Eight spin-½ bosons on Haldane's sphere at 2l = 6 with Coulomb repulsion, total spin 0

N = 8 spin-½ bosons share the 7 orbitals of one Landau level on a sphere, a finite shell with l = 3. That is the value 2l = N − 2 of the Moore–Read ν = 1 state. With n_m the number of pairs of angular momentum 2l − m (spin triplets for even m, singlets otherwise), and Haldane's pseudopotentials V_m as coefficients,
H = 1.0196 n₀ + 0.5302 n₁ + 0.4149 n₂ + 0.3622 n₃ + 0.3336 n₄ + 0.3179 n₅ + 0.3109 n₆.
These are the rounded values for 1/r (in units of e²/εℓ) in the n = 0 Landau level, with r the chord in magnetic lengths ℓ and radius √3. There is no neutralizing background. Bound the lowest energy E with total spin S = 0.

Bounds are rounded outwards (lower ones down, upper ones up), and the certificate's constant down. Gaps come from the printed numbers, and the shares of the excess are rounded to sum to 100%.

The 7 numbers n_m ≥ 0 sum to 28, of which S(S + 1)/2 + 3N(N − 2)/8 = 18 are triplets. Spread evenly over the pair states they give 16.632, the mean energy of all 5,292 states with S = S_z = 0. The best S = 0 vector in 2,592 occupation states (0.2 s) gives E ≤ 13.792. Gaps to the upper bound are given as shares of the 2.840 gained below that mean.

Minimizing ⟨H⟩ over mean n_m, under conditions that every state obeys, bounds E from below. The rank-k density multipole has the square G_k = 8 + 2 Σ R_k(m) n_m ≥ 0, where the 6j symbol in R_k(m) = 7(−1)^m{3 3 6−m; 3 3 k} makes it a polynomial in x = (6 − m)(7 − m)/24 − 1: R₁ = x, R₂ = (24 x² + x − 8)/15. The spin density gives G′_k = 24 + 2 (Σ_triplet − 3 Σ_singlet) R_k n_m ≥ 0.
With G₁ alone, the minimum 11.986 has n₁ = 16/3, n₂ = 18 and n₃ = 14/3, where R₁ ≈ 0.250, −0.167, −0.500 and G₁ = 0.
With G₁ and G₂ alone, the minimum 12.881 has n₀ = 86/77, n₁ = 10, n₂ = 126/11 and n₆ = 38/7, where R₂ ≈ 0.417, −0.417, −0.500, 1.000 and G₁ = G₂ = 0.
With G₁, …, G₃ alone, the minimum 13.104 has n₀ ≈ 1.68, n₁ = 10, n₂ = 648/77, n₄ = 130/21 and n₆ = 12/7, where R₃ ≈ 0.167, −0.500, 0.167, 0.167, −1.000 and G₁ = G₂ = G₃ = 0.
Each row gives the bound, and the multipole that its minimum violates most (relative to its constant term), both from unrounded n_m.
conditions | E ≥ | gap | worst multipole | time
G_k, k ≤ 1 | 11.986 | 64% | G₂ = −16 | <1 ms
G_k, k ≤ 2 | 12.881 | 32% | G₃ = −8.7 | <1 ms
G_k, k ≤ 3 | 13.104 | 24% | G′₁ = −4.0 | <1 ms
all G_k, G′_k | 13.126 | 23% | all ≥ 0 | 1 ms
Onsager's choice, subtracting the potential's own multipole expansion, gives 12.961 (gap 29%).

A rounded certificate for the full linear program subtracts
0.2159 G₁ + 0.1084 G₂ + 0.0258 G₃ + 0.0055 G′₁ + 0.0419 (triplets − 18)
from H, leaving the constant −2.17860 and pair energies ≥ 0.54654. So E ≥ 28·0.54654 − 2.17860 ≥ 13.124. The best trial state's excess of 0.668 over that sits, by unrounded values, in G₂ (45%), G₃ (26%), G′₁ (17%) and n₃ (12%). The unrounded certificate, which isn't printed, proves the stronger 13.126.

In all, 13.126 ≤ E ≤ 13.792, with the lower bound from the unrounded certificate.

The mean n_m at each optimum, and the structure factor from all the unrounded n_m (uncertified):
m | x | spread evenly | linear program | best trial
0 | 0.75 | 8.36 | 1.77 | 3.61
1 | 0.25 | 5.24 | 9.57 | 6.23
2 | −0.17 | 5.79 | 9.04 | 8.62
3 | −0.50 | 3.33 | 0 | 3.30
4 | −0.75 | 3.21 | 5.48 | 4.08
5 | −0.92 | 1.43 | 0.43 | 0.47
6 | −1.00 | 0.64 | 1.71 | 1.69
G_k/8 for k = 1, …, 6, linear program: 0, 0, 0, 1.27, 1.59, 2.00.
Best trial: 0.00, 0.34, 0.83, 1.49, 1.08, 1.71.

The same conditions, spin by spin:
S | E ≥ | E ≤
0 | 13.126 | 13.792
1 | 13.168 | 13.871
2 | 13.263 | 13.788
3 | 13.456 | 14.170
4 | 13.839 | 14.204
The ground state must have S ≤ 3. A Zeeman term −B S_z forces S = 4 when B > 0.748, and can't when 0 ≤ B < 0.025.